The order of the levels of a Coulomb potential with an exponential core

In the continuum in three dimensions, H = −½∇² + V(r) in atomic units, with V(r) = −1/r + 0.5e^(−2r). A level's label starts with its number of radial nodes plus ℓ + 1. In what order do the lowest levels come, and how short a proof does each step have?

Bounds are rounded outwards (lower ones down, upper ones up), and each staircase's heights away from the curve that it bounds, sometimes with an extra margin. Gaps between levels come from the printed numbers.

At a fixed energy ε, w = √r times the radial function obeys w″ = Qw in the variable ln r, with Q = (ℓ + ½)² + 2r²(V − ε). By Sturm's theorem its zeros count the sector's levels below ε, and raising Q can only remove zeros. So a staircase above Q can prove that one level is below ε, and a staircase below Q that the next is above. The table lists consecutive levels from a validated integration, with the running number of states, not counting spin. It then gives the gap to the next level, between the middles of their intervals and relative to the lower one's binding energy, a separating ε, and the fewest steps found for the two staircases, with at most 60 each and round radii.

level | E between | states | gap | ε | steps
1s | −0.4420 and −0.4419 | 1 | 72% | −0.22 | 5 + 2
2p | −0.12307 and −0.12306 | 4 | 3.4% | – | none found
2s | −0.11885 and −0.11884 | 5 | 53% | −0.07 | 7 + 3
3d | −0.055526 and −0.055525 | 10 | 1.0% | – | none found
3p | −0.054947 and −0.054946 | 13 | 2.2% | – | none found
3s | −0.05377 and −0.05376 | 14 | 42% | −0.035 | 8 + 4
4f | −0.0312498 and −0.0312497 | 21 | 0.053% | – | none found
4d | −0.0312331 and −0.0312330 | 26 | 0.78% | – | none found
4p | −0.030989 and −0.030988 | 29 | – | – | –

On a step of height ±k², let a be k times its length in ln r. Then y = w′/w becomes k(y + k tanh a)/(k + y tanh a) for +k², and k(y − k tan a)/(k + y tan a) for −k². A finite first step starts w at y = k, and the last step adds a zero if it's entered with y < −k. A wall is an infinitely high step, which starts w at zero or ends the count. Each row gives the radius where a step ends, its height (proved in interval arithmetic), a, the new y and the zeros so far. The proof itself uses unrounded a and y.

For 1s < −0.22, Q = 0.25 − 2r + 0.44r² + r²e^(−2r), and a staircase above Q must give at least one zero:
r | height | a | y | zeros
0.48 | 0.26 | – | 0.5099 | 0
1.05 | −0.52 | 0.5645 | 0.03683 | 0
3.6 | −1.22 | 1.361 | −4.452 | 0
7 | 7.82 | 1.860 | 3.461 | 1
∞ | wall | – | – | 1

For 2p > −0.22, Q = 2.25 − 2r + 0.44r² + r²e^(−2r), and a staircase below Q must give no zeros:
r | height | a | y | zeros
21.5 | 0.03 | – | 0.1732 | 0
∞ | 162.6399 | – | k ≈ 12.75 | 0

For 2s < −0.07, Q = 0.25 − 2r + 0.14r² + r²e^(−2r), and a staircase above Q must give at least two zeros:
r | height | a | y | zeros
0.32 | 0.26 | – | 0.5099 | 0
0.7 | −0.32 | 0.4428 | 0.1693 | 0
1.25 | −0.96 | 0.5681 | −0.4108 | 0
4.3 | −1.9 | 1.703 | 3.072 | 1
10 | −5.74 | 2.022 | −4.871 | 1
17.5 | 8.13 | 1.596 | 3.915 | 2
∞ | wall | – | – | 2

For 3d > −0.07, Q = 6.25 − 2r + 0.14r² + r²e^(−2r), and a staircase below Q must give no zeros:
r | height | a | y | zeros
3.5 | 0.976 | – | 0.9879 | 0
13.5 | −0.893 | 1.276 | −0.4777 | 0
∞ | 4.764 | – | k ≈ 2.183 | 0

For 3s < −0.035, Q = 0.25 − 2r + 0.07r² + r²e^(−2r), and a staircase above Q must give at least three zeros:
r | height | a | y | zeros
0.54 | 0.3 | – | 0.5477 | 0
1.25 | −0.7 | 0.7022 | −0.1031 | 0
4.5 | −2 | 1.812 | 4.363 | 1
7 | −7.3 | 1.194 | −0.4846 | 1
21.5 | −10.3 | 3.601 | −2.241 | 2
26.5 | −3.5 | 0.3912 | −5.956 | 2
38 | 25.4 | 1.817 | 9.725 | 3
∞ | wall | – | – | 3

For 4f > −0.035, Q = 12.25 − 2r + 0.07r² + r²e^(−2r), and a staircase below Q must give no zeros:
r | height | a | y | zeros
6.7 | 1.99 | – | 1.411 | 0
9.6 | −0.5 | 0.2543 | 0.8079 | 0
24 | −2.04 | 1.309 | −1.453 | 0
∞ | 4.56 | – | k ≈ 2.135 | 0